Ising star of five spins with a mode that stretches one bond

With Pauli matrices X, Y, Z, and no cut-off on the quanta, whose energy is the unit,
H = h + a†a + gV(a + a†), g = 0.8,
h = 0.5(X₁ + X₂ + X₃ + X₄ + X₅) + 0.5(Z₁Z₂ + Z₁Z₃ + Z₁Z₄ + Z₁Z₅),
V = Z₁Z₃.
Enclose the lowest energy E.

Bounds are rounded outwards (lower ones down, upper ones up). Gaps come from the printed numbers.

h has the lowest level −3.0391. With |A|² = A†A, dropping |a + gV|² leaves h − 0.64V² ≥ −3.680, where
V² = 1.
The bound ignores the commutators
C = [h, V] = −i(Y₁Z₃ + Z₁Y₃),
D = [V, C] = −2(X₁ + X₃),
C†C = 2 + 2X₁X₃.

Eigenstates have ⟨[H, Va]⟩ = ⟨(C − V)a − gV²⟩ = 0. Adding cg times this and its adjoint turns the square into |a + g(1 − c)V − gcC|², and leaves h − g²[(1 + c²)V² − c(1 − c)D + c²C†C]. Its lowest level, a lower bound on E for any c, is at least −3.555 at c = 0.1, −3.531 at 0.15, −3.531 at 0.2, −3.553 at 0.25 and −3.596 at 0.3 (near the best of eleven values tried, 10 ms in all). For c = 0.2 the operator is
h − 0.6656V² + 0.1024D − 0.0256C†C = −0.7168 + 0.2952(X₁ + X₃) + 0.5(X₂ + X₄ + X₅) + 0.5(Z₁Z₂ + Z₁Z₃ + Z₁Z₄ + Z₁Z₅) − 0.0512X₁X₃.

The adiabatic bound works with the coordinate q = (a + a†)/2 instead. The zero-point energy of an oscillator of frequency κ gives a†a ≥ (1 − κ²)q² − (1 − κ)/2, and what is left can be minimized at each q. The lowest level of h + 1.6qV is concave in q, so it lies above its chords, and its slope is at most 1.6 in size. At q = −1, −0.8, …, 1 it is at least −3.469, −3.22, −3.018, −2.901, −2.909, −3.04, −3.249, −3.502, −3.778, −4.067, −4.365. With κ = 0.35 the worst piece is −2.875 − 1.49q + 0.8775q² − 0.325, at q ≈ 0.849, so E ≥ −3.833. A finer grid gives −3.832 at κ = 0.35, and a coherent state at q = 0.75 gives E ≤ −3.431.

Ritz gives −3.341 with 1 quantum, −3.435 with 2 and −3.4685 with 4. From below, E ≥ x if every 32×32 pivot Fₙ = h + n − x − (n + 1)g²VFₙ₊₁⁻¹V is positive, where a completed square shows Fₙ ≥ n/2 for large n. With that and Ritz at 16 quanta, E is in [−3.4695879, −3.4695878] (70 ms). Relative to the shift from h's level (≈ 0.430) the gaps are 49% (square), 14% (commutator) and 84% (adiabatic).

uncertified means | h | D | C†C
lowest level at c = 0 | −3.04 | 2.79 | 3.24
at c = 0.2 | −3.00 | 2.12 | 3.05
Ritz state, with ⟨a†a⟩ ≈ 0.46 | −2.92 | 1.67 | 3.02

As g varies, with the lower bounds on the left:
g | square | commutator (c) | adiabatic (κ) | E | coherent state
0.2 | −3.080 | −3.069 (0.2) | −3.170 (0.85) | [−3.062, −3.061] | −3.052
0.4 | −3.200 | −3.157 (0.2) | −3.339 (0.7) | [−3.132, −3.131] | −3.101
0.6 | −3.400 | −3.308 (0.2) | −3.555 (0.5) | [−3.263, −3.262] | −3.218
0.8 | −3.680 | −3.531 (0.2) | −3.832 (0.35) | [−3.470, −3.469] | −3.431
1.2 | −4.480 | −4.222 (0.15) | −4.612 (0.15) | [−4.170, −4.169] | −4.154
1.6 | −5.600 | −5.281 (0.1) | −5.715 (0.1) | [−5.245, −5.244] | −5.238